Local energies for the quantum Fredrickson–Andersen model on a pentagon

The bonds ⟨ij⟩ are 1–2, 1–5, 2–3, 3–4, 4–5. Each site is 0 or 1 (excited, at energy δ), and at least one is excited. A site flips with amplitude −g times its number of excited neighbours. Enclose the lowest eigenvalue E₀ for
  g = 3; δ = 2

Bounds are rounded outwards (lower ones down, upper ones up). Percentages come from the rounded numbers as printed.

No off-diagonal element is positive, so by Perron–Frobenius some ground state is nonnegative and has every symmetry. Up to the site permutations (1 2 3 4 5) and (1 2)(3 5), the amplitudes (with their weights) are ψ₁ on 10000 (5), ψ₂ on 11000 (5), ψ₃ on 10100 (5), ψ₄ on 11100 (5), ψ₅ on 11010 (5), ψ₆ on 11110 (5), ψ₇ on 11111 (1). The weight w counts the configurations that share an amplitude. H is symmetric for the squared norm Σ wψ², and ⟨H⟩ = Σ wψ(Hψ)/Σ wψ². On the amplitudes, H acts as
  (Hψ)₁ = 2ψ₁ − 6ψ₂
  (Hψ)₂ = −6ψ₁ + 4ψ₂ − 6ψ₄
  (Hψ)₃ = 4ψ₃ − 6ψ₄ − 6ψ₅
  (Hψ)₄ = −6ψ₂ − 6ψ₃ + 6ψ₄ − 6ψ₆
  (Hψ)₅ = −6ψ₃ + 6ψ₅ − 12ψ₆
  (Hψ)₆ = −6ψ₄ − 12ψ₅ + 8ψ₆ − 6ψ₇
  (Hψ)₇ = −30ψ₆ + 10ψ₇
The row sums are −4, −8, −8, −12, −12, −16, −20, so E₀ ≥ −20 (Gershgorin).

For any positive ψ, the lowest level is a weighted average of the entry-by-entry ratios Hψ/ψ, as the overlap of ψ with that nonnegative ground state shows. So the least ratio is a lower bound (Barta), while ⟨H⟩ is an upper bound. ψ = (1, 2, 2, 3, 3, 4, 5) gives Hψ = (−10, −16, −28, −30, −42, −52, −70), with ratios −10, −8, −14, −10, −14, −13, −14. The least gives E₀ ≥ −14, and ⟨H⟩ = (−50 − 160 − 280 − 450 − 630 − 1040 − 350)/(5 + 20 + 20 + 45 + 45 + 80 + 25) = −37/3 ≤ −12.3333.

ψ = (2, 3, 5, 6, 8, 10, 13) gives Hψ = (−14, −36, −64, −72, −102, −130, −170), with ratios of about −7, −12, −12.8, −12, −12.75, −13, −13.08. The least gives E₀ ≥ −170/13 ≥ −13.0770, and ⟨H⟩ = (−140 − 540 − 1600 − 2160 − 4080 − 6500 − 2210)/(20 + 45 + 125 + 180 + 320 + 500 + 169) ≤ −12.6784.

ψ = (6, 14, 28, 32, 46, 58, 77) gives Hψ = (−72, −172, −356, −408, −588, −742, −970), with ratios of about −12, −12.29, −12.71, −12.75, −12.78, −12.79, −12.60. The least gives E₀ ≥ −371/29 ≥ −12.7932, and ⟨H⟩ = (−2160 − 12040 − 49840 − 65280 − 135240 − 215180 − 74690)/(180 + 980 + 3920 + 5120 + 10580 + 16820 + 5929) ≤ −12.7370.

Hence −12.7932 ≤ E₀ ≤ −12.7370, a gap of 0.38% of the trial energy's depth below the best unsymmetrized configuration (at 2). Numerically (uncertified) E₀ ≈ −12.7379, so the lower bound has 98% of the slack.